The anatomy of a DQG certificate for singlet phenylcarbene (C₇H₆), (8e, 8o)

The model geometry, chosen for the singlet, is C1, with these bond lengths in Å: C1–C2 1.39; C2–C3 1.42; C2–C7 1.42; C3–C4 1.37; C4–C5 1.39; C5–C6 1.39; C6–C7 1.38; C1–H1 1.09; C3–H2 1.08; C4–H3 1.08; C5–H4 1.08; C6–H5 1.08; C7–H6 1.08. Angles: C7–C2–C3 118°, C1–C2–C3 123°, C4–C3–C2 121°, C6–C7–C2 121°, H2–C3–C2 118°, H6–C7–C2 119°, H1–C1–C2 115°, H3–C4–C3 120°, H5–C6–C7 120°, H4–C5–C4 120°. Dihedrals: C7–C2–C3–C4 0°, C1–C2–C3–C4 165°, C6–C7–C2–C3 5°, C5–C4–C3–C2 −4°, H2–C3–C2–C7 177°, H6–C7–C2–C3 180°, H1–C1–C2–C3 151°, H3–C4–C3–C2 178°, H5–C6–C7–C2 177°, H4–C5–C4–C3 −178°. H is the Coulomb Hamiltonian of 8 electrons in the 8 natural orbitals of a singlet CASSCF/6-31G solution, with 20 inner orbitals kept full. This finite model is defined by its integrals in double precision, and its lower bounds say nothing about the continuum.

Orbitals (main atomic weights):
1: π(C–C); C5/C6 2p 26%, C2 2p 21%, C3 2p 15%
2: π(C–C); C1 2p 31%, C5 2p 19%, C2 2p 18%
3: π(C3–C4, C6–C7); C6/C7 2p 49%, C4 2p 26%
4: nonbonding; C1 2p 39%, C5 2p 16%, C1 2s 13%
5: nonbonding; C1 2p 50%, C5 2p 18%, C7 2p 12%
6: π*(C3–C4, C6–C7); C4 2p 26%, C7 2p 25%, C3 2p 24%
7: π*(C–C); C1 2p 36%, C2 2p 22%, C5 2p 20%
8: π*(C–C); C5/C6 2p 26%, C2 2p 21%, C3 2p 16%

The determinant Φ with occupations |22220000⟩ lies at −268.3277 hartree. E is H's lowest singlet eigenvalue, in millihartree (mEh) from there, and −E will be called the correlation energy. Which spin and symmetry blocks of the D, Q and G conditions carry the lower bound, and which squares hold its slack?

Energy bounds are rounded outwards (lower ones down, upper ones up). The gaps and percentages that follow come from the printed numbers, except the channels' shares in Φ and Ψ, which are rounded to add up to 100%.

⟨H⟩ is linear in the one- and two-electron density matrices (the moments), so its minimum under conditions that every state obeys is a lower bound, here certified in interval arithmetic. The minimizing moments are called the optimum. With annihilators a, occupations n = a†a and their total N, ⟨B†B⟩ ≥ 0 for any linear combination B of monomials aa (D), a†a† (Q) or a†a (G). The moments are spin-invariant, and obey the sum rules ⟨X(N − 8)⟩ = ⟨XS_z⟩ = 0 for X = 1 or a†a. So the 8 electrons form 10 singlet and 18 triplet pairs, as do the 8 holes. The singlet operators are P(p,q) = (a_p↑a_q↓ + a_q↑a_p↓)/√2, P(p,p) = a_p↑a_p↓ and C(p,q) = (a†_p↑a_q↑ + a†_p↓a_q↓)/√2, and the triplets are represented by R(p,q) = a_p↑a_q↑ and M(p,q) = a†_p↑a_q↓. Each condition thus splits into a singlet and a triplet channel, which are matrices with a row for each operator.

Full CI (1,764 singlet functions) gives a state Ψ with the leading weights |22220000⟩ 0.764, |22202000⟩ 0.087, |21211010⟩ 0.027, |22111100⟩ 0.026, |22020200⟩ 0.018, |12120101⟩ 0.0083 and occupations 1.954, 1.919, 1.890, 1.733, 0.270, 0.110, 0.082, 0.042. Ψ proves E ≤ −103.4 and is numerically exact, so a lower bound's gap to that is its own slack. DQG gives E ≥ −127.5 in 1.7 s, a gap of 24.1 mEh, or 23% of the correlation energy.

The multipliers found write H − L = Σ w B†B, with L the bound and w ≥ 0 in mEh, up to the sum rules and the spin average. So in Φ the squares add up to −L = 127.5 mEh. These are the largest, with the leading terms of each normalized B (all such details are uncertified).
block | terms of B that annihilate Φ | its other terms | w | ⟨B†B⟩ in Φ | product
G singlet | 0.38 C(5,7) − 0.33 C(2,4) − 0.33 C(4,5) + … | 0.20 C(3,3) − 0.17 C(4,4) − 0.12 C(5,4) − 0.10 C(2,2) + 0.08 C(1,1) + … | 792 | 0.021 | 16.6
G triplet | 0.64 M(1,8) + 0.44 M(3,6) − 0.33 M(2,7) + … | −0.16 M(6,3) − 0.11 M(5,4) + 0.08 M(7,2) − 0.07 M(8,1) − 0.06 M(7,4) + … | 296 | 0.054 | 16.0
G singlet | 0.43 C(6,8) + 0.41 C(1,3) + 0.34 C(3,5) + … | 0.10 C(5,3) + 0.10 C(6,4) + 0.05 C(7,3) − 0.05 C(6,2) − 0.03 C(8,3) + … | 499 | 0.027 | 13.5
G singlet | 0.38 C(3,6) + 0.37 C(2,7) + 0.36 C(5,8) + … | −0.14 C(3,3) + 0.12 C(4,4) + 0.11 C(2,2) + 0.11 C(6,3) − 0.09 C(1,1) + … | 399 | 0.032 | 12.8
That is 46% of the sum.

In Ψ they add up to the gap, and the bound would be exact if every B annihilated Ψ. These are the largest there.
block | terms of B that annihilate Φ | its other terms | w | ⟨B†B⟩ in Ψ | product
G triplet | 0.48 M(2,8) − 0.46 M(1,7) − 0.34 M(2,7) + … | 0.07 M(7,2) + 0.07 M(7,1) − 0.06 M(8,2) − 0.06 M(8,1) − 0.05 M(5,4) + … | 228 | 0.0066 | 1.50
G singlet | 0.38 C(5,7) − 0.33 C(2,4) − 0.33 C(4,5) + … | 0.20 C(3,3) − 0.17 C(4,4) − 0.12 C(5,4) − 0.10 C(2,2) + 0.08 C(1,1) + … | 792 | 0.0018 | 1.43
G singlet | 0.38 C(3,6) + 0.37 C(2,7) + 0.36 C(5,8) + … | −0.14 C(3,3) + 0.12 C(4,4) + 0.11 C(2,2) + 0.11 C(6,3) − 0.09 C(1,1) + … | 399 | 0.0035 | 1.40
G singlet | 0.43 C(6,8) + 0.41 C(1,3) + 0.34 C(3,5) + … | 0.10 C(5,3) + 0.10 C(6,4) + 0.05 C(7,3) − 0.05 C(6,2) − 0.03 C(8,3) + … | 499 | 0.0028 | 1.40
That is 24% of the sum.

Each channel's share of those two sums, over all its squares before rounding, and the bound without it:
channel | rows | in Φ | in Ψ | E ≥ without it | factor on the gap
D singlet | 36 | 16% | 13% | −133.2 | ×1.24
D triplet | 28 | < 1% | 5% | −127.7 | ×1.01
Q singlet | 36 | 20% | 11% | −136.0 | ×1.35
Q triplet | 28 | < 1% | 2% | −127.6 | ×1.00
G singlet | 64 | 41% | 38% | −891 | ×32.7
G triplet | 64 | 23% | 31% | −138.6 | ×1.46

Without the G singlet, the optimum violates G, for example on orbitals 1, 2 [π(C–C)] and 7, 8 [π*(C–C)]. Take B₁ = a†₁↑a₂↑, B₂ = a†₇↑a₈↑ and B₃ = a†₇↓a₈↓.
rounded mean of | Ψ | optimum
B₁†B₁ = (1−n₁↑)n₂↑ = n₂↑ − n₁↑n₂↑ | 0.022 | 0.210
B₂†B₂ = (1−n₇↑)n₈↑ = n₈↑ − n₇↑n₈↑ | 0.020 | 0.117
B₃†B₃ = (1−n₇↓)n₈↓ = n₈↓ − n₇↓n₈↓ | 0.020 | 0.117
B₁†B₂ = a†₂↑a₁↑a†₇↑a₈↑ = a†₂↑a†₇↑a₈↑a₁↑ | 0.004 | 0.172
B₁†B₃ = a†₂↑a₁↑a†₇↓a₈↓ = a†₂↑a†₇↓a₈↓a₁↑ | 0.004 | 0.173
B₂†B₃ = a†₈↑a₇↑a†₇↓a₈↓ = −a†₇↓a†₈↑a₈↓a₇↑ | 0.004 | −0.076
For B = B₁ − B₂ − B₃, the last column gives ⟨B†B⟩ = 0.210 + 0.117 + 0.117 − 2×0.172 − 2×0.173 − 2×0.076 = −0.398, against 0.054 in Ψ.

Without the G triplet, the optimum violates G, for example on orbitals 5 [nonbonding] and 7, 8 [π*(C–C)]. Take B₁ = a†₈↑a₇↓, B₂ = a†₅↑a₈↓ and B₃ = a†₇↑a₈↓.
rounded mean of | Ψ | optimum
B₁†B₁ = n₇↓(1−n₈↑) = n₇↓ − n₇↓n₈↑ | 0.0356 | 0.0250
B₂†B₂ = (1−n₅↑)n₈↓ = n₈↓ − n₅↑n₈↓ | 0.0136 | 0.0083
B₃†B₃ = (1−n₇↑)n₈↓ = n₈↓ − n₇↑n₈↓ | 0.0157 | 0.0065
B₁†B₂ = a†₇↓a₈↑a†₅↑a₈↓ = −a†₅↑a†₇↓a₈↓a₈↑ | −0.0016 | −0.0055
B₁†B₃ = a†₇↓a₈↑a†₇↑a₈↓ = −a†₇↑a†₇↓a₈↓a₈↑ | −0.0049 | −0.0110
B₂†B₃ = −n₈↓a†₇↑a₅↑ | −0.0012 | −0.0061
For B = B₁ + B₂ + 2B₃, the last column gives ⟨B†B⟩ = 0.0250 + 0.0083 + 4×0.0065 − 2×0.0055 − 4×0.0110 − 4×0.0061 = −0.0201, against 0.0844 in Ψ.

Without the Q singlet, the optimum violates Q, for example on orbitals 2 [π(C–C)] and 4, 5 [nonbonding]. Take B₁ = a†₅↑a†₅↓, B₂ = a†₄↑a†₄↓ and B₃ = a†₂↑a†₂↓.
rounded mean of | Ψ | optimum
B₁†B₁ = (1−n₅↑)(1−n₅↓) = 1 − n₅↑ − n₅↓ + n₅↑n₅↓ | 0.828 | 0.782
B₂†B₂ = (1−n₄↑)(1−n₄↓) = 1 − n₄↑ − n₄↓ + n₄↑n₄↓ | 0.097 | 0.097
B₃†B₃ = (1−n₂↑)(1−n₂↓) = 1 − n₂↑ − n₂↓ + n₂↑n₂↓ | 0.014 | 0.036
B₁†B₂ = a₅↓a₅↑a†₄↑a†₄↓ = a†₄↑a†₄↓a₅↓a₅↑ | −0.279 | −0.298
B₁†B₃ = a₅↓a₅↑a†₂↑a†₂↓ = a†₂↑a†₂↓a₅↓a₅↑ | −0.011 | −0.077
B₂†B₃ = a₄↓a₄↑a†₂↑a†₂↓ = a†₂↑a†₂↓a₄↓a₄↑ | 0.005 | −0.034
For B = B₁ + 2B₂ + B₃, the last column gives ⟨B†B⟩ = 0.782 + 4×0.097 + 0.036 − 4×0.298 − 2×0.077 − 4×0.034 = −0.276, against 0.112 in Ψ.

Without the D singlet, the optimum violates D, for example on orbitals 4, 5 [nonbonding] and 7 [π*(C–C)]. Take B₁ = a₄↓a₄↑, B₂ = a₅↓a₅↑ and B₃ = a₇↓a₇↑.
rounded mean of | Ψ | optimum
B₁†B₁ = n₄↑n₄↓ | 0.830 | 0.817
B₂†B₂ = n₅↑n₅↓ | 0.098 | 0.124
B₃†B₃ = n₇↑n₇↓ | 0.014 | 0.033
B₁†B₂ = a†₄↑a†₄↓a₅↓a₅↑ | −0.279 | −0.299
B₁†B₃ = a†₄↑a†₄↓a₇↓a₇↑ | −0.012 | −0.055
B₂†B₃ = a†₅↑a†₅↓a₇↓a₇↑ | 0.005 | −0.023
For B = B₁ + 2B₂ + 2B₃, the last column gives ⟨B†B⟩ = 0.817 + 4×0.124 + 4×0.033 − 4×0.299 − 4×0.055 − 8×0.023 = −0.155, against 0.154 in Ψ.